A two-dimensional exciton near a dielectric interface

At the distance d = 3 begins a medium with 1/3 times the permittivity, so v = 1/r + 0.5/√(r² + 36). In excitonic units the relative motion in the continuum plane has H = −½∇² + V, with V = −v. Enclose E, the lowest level with angular momentum m = 1.

Bounds are rounded outwards (lower ones down, upper ones up), and coefficients so as to lower each tangent and raise the parabola. Gaps and percentages come from the printed numbers.

On radial functions, with measure r dr, H = −½(d²/dr² + (1/r)d/dr) + 0.5/r² + V. Near 0, v ≈ 1/r + 1/12, and far out v ≈ 1.5/r − 9/r³. Since V ≥ −1.5/r, the Coulomb level with no nodes, n = 3/2, gives E ≥ −1.5²/(2·1.5²) = −1/2. V is convex in 1/r, so it lies above its tangent at r = 2.2, −0.069 − 1.021/r. Hence E ≥ −0.069 − 1.021²/(2·1.5²) ≥ −0.3007. V is concave in r², so it lies below the parabola −0.4861 + 0.01059r² that touches at r = 3.7. Its frequency is ω = √0.02118, so E ≤ −0.4861 + 2ω ≤ −0.195.

The positive function ψ = r (r + 13)^(1.3) exp(−(23/30)r) has
  Hψ/ψ = V − 529/1800 + 1/r + (86/75)/(r + 13) − 0.195/(r + 13)².
Interval arithmetic shows that this exceeds −0.299 everywhere, so by Barta's theorem E does too.
Some values, each from the unrounded v:
r | r·v | V | tangent | parabola | Hψ/ψ
0.09 | 1.01 | −11.2 | −11.4 | −0.486 | −0.291
0.3 | 1.02 | −3.42 | −3.47 | −0.485 | −0.292
0.7 | 1.06 | −1.51 | −1.53 | −0.481 | −0.294
1 | 1.08 | −1.08 | −1.09 | −0.476 | −0.295
2 | 1.16 | −0.579 | −0.580 | −0.444 | −0.297
3 | 1.22 | −0.408 | −0.409 | −0.391 | −0.298
4 | 1.28 | −0.319 | −0.324 | −0.317 | −0.296
7 | 1.38 | −0.197 | −0.215 | 0.0328 | −0.291
10 | 1.43 | −0.143 | −0.171 | 0.573 | −0.287

Temple's E ≥ ⟨H⟩ − variance/(ρ − ⟨H⟩) needs a floor ρ under all but one level of m = 1. The tangent at r = 5.5, with n = 5/2, gives −0.0334 − 1.155²/(2·2.5²) ≥ −0.1402. That is used as ρ. The trial φ = r (1 + (31/300)r)exp(−0.77r) has Hφ = r (−3013/15000 − (183799/6000000)r)exp(−0.77r) + (V + 1/r)φ, so ⟨H⟩ ≈ 0.237696 − 0.534164 = −0.296468, the first term being kinetic, with variance 4.31e-6. Subtracting 4.31e-6/0.156 gives E ≥ −0.2965.

Lehmann's and Ritz's bounds from r (1 + (α − 2/3)r)exp(−αr), with a geometric sequence of α chosen afresh in each row. The moments (uncertified) are Ritz's, and the variance is that of the mixture with the highest Temple bound. Gaps are relative to the binding at the best upper bound.
functions | first α | ratio | ⟨r⟩ | ⟨v⟩ | variance | lower | upper | gap/binding | seconds, given the α
1 | 0.77 | – | 2.88 | 0.534 | 4.3e-6 | −0.296496 | −0.296467 | 9.8e-5 | 0.008
2 | 0.39 | 1.5 | 2.89 | 0.533 | 1.7e-6 | −0.2964776 | −0.2964699 | 2.6e-5 | 0.01
3 | 0.63 | 1.2 | 2.89 | 0.532 | 2.1e-8 | −0.296475048 | −0.296475000 | 1.6e-7 | 0.01

So −0.296475048 ≤ E ≤ −0.296475000. Half of the variance comes from r < 1.1 with one function, and from r < 7.8 with 3. Relative to the binding energy, the earlier lower bounds fall short of the best upper one by 69% (Coulomb), 1.4% (tangent) and 0.85% (Barta).

Some low levels:
m, level | tangent | parabola | lower | upper
0, 1 | −2.089 | −0.581 | −2.08292 | −2.08291
1, 1 | −0.3007 | −0.195 | −0.29648 | −0.29647
0, 2 | −0.3007 | −0.1053 | −0.29416 | −0.29415
2, 1 | −0.1402 | −0.1053 | −0.13608 | −0.13607
1, 2 | −0.1402 | −0.0649 | −0.13035 | −0.13034
0, 3 | −0.1402 | −0.0432 | −0.12851 | −0.12850
So 2p lies at least 0.00231 below 2s, with which 1/r makes it degenerate. The first two s levels' upper bounds give binding energies in the ratio 7.1, against 9 for 1/r.